Lower bounds from spin-reflection positivity for a 16-site piece of the square lattice in the attractive Hubbard model

The sites, with one orbital each, lie on a square grid:

 1   2           3   4
 5   6   7   8   9  10
        11  12  13  14
            15  16

The 21 nearest-neighbour bonds are 1–2, 3–4, 5–6–7–8–9–10, 11–12–13–14, 15–16, 1–5, 2–6, 3–9, 4–10, 7–11, 8–12, 9–13, 10–14, 12–15 and 13–16. The Hamiltonian is H = −Σ tᵢⱼhᵢⱼ + U Σ nᵢ↑nᵢ↓, where hᵢⱼ = Σσ (c†ᵢσ cⱼσ + h.c.) hops along a bond. The hopping tᵢⱼ is 0.3 on the diagonals 1–6, 2–5, 2–7, 3–8, 3–10, 4–9, 6–11, 7–12, 8–11, 8–13, 9–12, 9–14, 10–13, 11–15, 12–16, 13–15 and 14–16, and 1 on the other bonds, with U = −6.

E(N) is the lowest energy of this finite lattice model with N electrons. We certify E(4) and its even neighbours.

Bounds are rounded outwards (lower ones down, upper ones up), unless marked ≈. Differences and percentages come from the printed numbers, and errors marked < are rounded up.

Every multiplet of 4 electrons has a state with two of each spin. Its amplitudes form a 120×120 matrix W, indexed by the up and down occupations a and b. H acts as L(W) = TW + WT + D∘W, where T is the one-body operator for two spinless fermions, ∘ multiplies entries and D(a, b) = −6a·b. So D is minus a Gram matrix.

Replacing a Hermitian W by |W| can't raise that term and changes no other, so some lowest state has W₀ ⪰ 0 (Lieb). If W ≻ 0 and L(W) ⪰ eW, then E(4) tr(W₀W) = tr(W₀L(W)) ≥ e tr(W₀W). This matrix form of Barta's bound needs only 120×120 factorizations for 14,400 amplitudes. The one-electron levels are −3.669, −2.646, −2.141, −1.567, −0.642, −0.440, 0.087, 0.300, 0.689, 0.708, 0.870, 1.059, 1.477, 1.759, 1.862 and 2.293. W = 1 has L(W) = 2T − 12, so the lowest two give e ≈ 2×(−6.315) − 12 = −24.630. The best determinant found gives −15.33648 and a converged Lanczos vector −16.91933. Errors below are measured from the latter, as shares of the correlation energy between the two, 1.58285.

The matrix exp(−βT) is a number-projected BCS state, and multiplying its entries by exp(−gD), a Gutzwiller factor, keeps it positive. With tr W² = 1 and δ = 10⁻⁷ added to the diagonal, the largest e and the Rayleigh quotient bracket E(4) (a dash is below −100):

β | g = 0 | g = 0.05 | g = 0.1 | g = 0.2 | g = 0.3
0.15 | [−20.4, −14.7] | [−21.2, −14.1] | [−21.9, −13.6] | [−23.0, −12.9] | [−23.7, −12.5]
0.3 | [−18.3, −16.08] | [−19.0, −15.6] | [−19.9, −15.0] | [−21.4, −13.9] | [−22.6, −13.1]
0.4 | [−29, −16.30] | [−18.1, −16.21] | [−18.9, −15.7] | [−20.6, −14.4] | [−22.0, −13.4]
0.7 | [–, −15.7] | [−28, −16.47] | [−17.74, −16.65] | [−18.9, −15.7] | [−20.6, −14.3]
1.5 | [–, −14.7] | [−41, −15.7] | [−24.9, −16.48] | [−19.9, −16.50] | [−19.8, −15.2]
3 | [–, −14.5] | [−51, −15.4] | [−33, −16.19] | [−28, −16.45] | [−25.1, −15.3]

The best lower bound here, at β = 0.7 and g = 0.1, errs by 52%, and the best upper bound, at the same point, by 17%. Lanczos vectors grown from W = 1 needn't be positive, so δ is tuned for their lower bounds.

steps | least eigenvalue of W | δ | E(4) ≥ | error | E(4) ≤ | error
4 | −0.002 | 0.03 | −18.08 | 73% | −16.456 | 29%
8 | −0.01 | 0.03 | −18.52 | 101% | −16.871 | 3.1%
12 | 6×10⁻⁴ | 0.003 | −17.62 | 44% | −16.907 | 0.78%
16 | −0.002 | 0.01 | −17.58 | 42% | −16.9152 | 0.26%
24 | −9×10⁻⁵ | 0.001 | −17.09 | 11% | −16.91920 | 0.0082%
32 | 10⁻⁴ | 3×10⁻⁵ | −16.9283 | 0.57% | −16.91933 | <0.0007%

After 84 Lanczos steps, W's eigenvalues begin 0.727, 0.328, 0.232, 0.219 and 0.188. With δ = 10⁻⁷ it proves −16.91936 ≤ E(4) ≤ −16.91933, in 0.07 s. Other sectors go the same way.

N | size of W | free electrons | E(N) ≥ | E(N) ≤ | E(N) − E(N − 2)
2 | 16 | −7.338 | −9.0074 | −9.0073 | –
4 | 120 | −12.630 | −16.9194 | −16.9193 | [−7.9121, −7.9119]
6 | 560 | −16.912 | −24.5230 | −24.5229 | [−7.6037, −7.6035]

So at N = 4 the next pair costs 0.3082 to 0.3086 more than the last, against 1.010 for free electrons.